Rydberg blockade on a king's graph with vacancies (43 atoms), at detuning Δ = 0

43 atoms sit on a square grid of spacing 1 (dots are empty):
  1  2  3  .  4  .  .  5
  6  7  .  8  .  9 10 11
 12  . 13  .  .  .  .  .
 14 15  . 16 17 18  . 19
 20 21 22 23 24  . 25 26
 27  . 28 29 30 31  . 32
 33 34 35 36 37 38 39  .
 40  .  . 41  . 42  . 43
A radius of 1.6 blockades 92 pairs. No such pair may be doubly excited. In units of half the Rabi frequency, H = −Σ σˣᵢ − Δk on the allowed configurations, where k counts excited atoms and Δ = 0. Bound the lowest energy E₀.

Bounds, including those on Hψ/ψ, ⟨k⟩ and the cliques' levels, are rounded outwards (lower ones down, upper ones up). Widths come from the printed bounds.

Keeping the blockade only inside the cliques {1,2,6,7}, {3,8}, {4,9}, {5,10,11}, {12,14,15}, {13,16}, {17,18,24}, {19,25,26}, {20,21,27}, {22,23,28,29}, {30,31,37,38}, {32}, {33,34,40}, {35,36,41}, {39,43}, {42} enlarges the space, which can only lower the energy. Each clique is then a superatom whose drive grows as √size, with lowest level −√4 = −2, −√3 > −1.733, −√2 > −1.415 and −√1 = −1, so E₀ ≥ −3×2 − 7×1.733 − 4×1.415 − 2×1 = −25.791. Keeping it inside the larger parts {1…21} and {22…43}, with 11,268 and 6612 states, certified diagonalization gives E₀ ≥ −11.867 − 11.137 = −23.004.

Off-diagonal elements are ≤ 0, so E₀ ≥ min Hψ/ψ for any ψ > 0 (Barta). The N(k) configurations with k excitations leave at most F(k) atoms free to be excited. Take ψ = 0.61ᵏ. Then Hψ/ψ (last column) is lowest for an excited set that leaves the most free:
k | N | F | −k/0.61 − 0.61F ≥
0 | 1 | 43 | −26.23
1 | 43 | 41 | −26.65
2 | 811 | 38 | −26.46
3 | 8884 | 37 | −27.49
4 | 63,061 | 34 | −27.3
5 | 306,350 | 32 | −27.72
6 | 1,048,942 | 29 | −27.53
7 | 2,570,618 | 26 | −27.34
8 | 4,539,988 | 24 | −27.76
9 | 5,788,399 | 21 | −27.57
10 | 5,321,245 | 18 | −27.38
11 | 3,512,560 | 16 | −27.8
12 | 1,647,142 | 13 | −27.61
13 | 535,459 | 10 | −27.42
14 | 114,689 | 7 | −27.23
15 | 14,524 | 4 | −27.04
16 | 820 | 0 | −26.23
So this ψ gives E₀ ≥ −27.80. From above, ψ = 0.55ᵏ weights the rows by N×0.3025ᵏ, mostly k = 2 (2.1%), k = 3 (7.0%), k = 4 (15.0%), k = 5 (22.0%), k = 6 (22.8%), k = 7 (16.9%), k = 8 (9.0%) and k = 9 (3.5%). The unrounded weights give ⟨k⟩ ≥ 5.6706, so E₀ ≤ −(2/0.55)⟨k⟩ ≤ −20.62.

Now let ψ be any function of k. Barta gives E₀ ≥ −27.56 if every ratio r(k) = ψ(k+1)/ψ(k) has F(k)r(k) ≤ 27.56 − k/r(k−1). Rounding each down:
  r(0) = 27.56/43 → 0.6409
  r(1) = (27.56 − 1/0.6409)/41 → 0.6341
  r(2) = (27.56 − 2/0.6341)/38 → 0.6422
  r(3) = (27.56 − 3/0.6422)/37 → 0.6186
  then 0.6204, 0.6093, 0.6107, 0.6191, 0.6099, 0.6096, 0.6197, 0.613, 0.6141, 0.639, 0.8072, 2.2443
and finally 27.56 − 16/2.2443 ≈ 20 ≥ 0. This is a tridiagonal eigenproblem with squared off-diagonals (k+1)F(k) = 43, 82, 114, 148, 170, 192, 203, 208, 216, 210, 198, 192, 169, 140, 105, 64. Rayleigh's upper bound replaces F(k) by its mean (k+1)N(k+1)/N(k), giving 43, 75.4, 98.6, 114, 121, 123, 120, 113, 103, 91.9, 79.9, 67.5, 54.9, 42.0, 28.5, 14.5.

Barta's and Rayleigh's bounds, each optimized separately, with parameters counted after symmetry and widths relative to the 20.64 that driving provably gains:
  ψ(k), from the two tridiagonal eigenvalues (16 parameters): [−27.56, −20.64], 34%
The larger parts do better from below, and narrow that to [−23.004, −20.64], 11%.

Elsewhere ψ(k) gives [−9.57, −8.59] at Δ = −4, [−48.83, −38.85] at Δ = 2 and [−323.12, −320.72] at Δ = 20. For large Δ the ends approach −16Δ − 64/Δ and −16Δ − 14.5/Δ.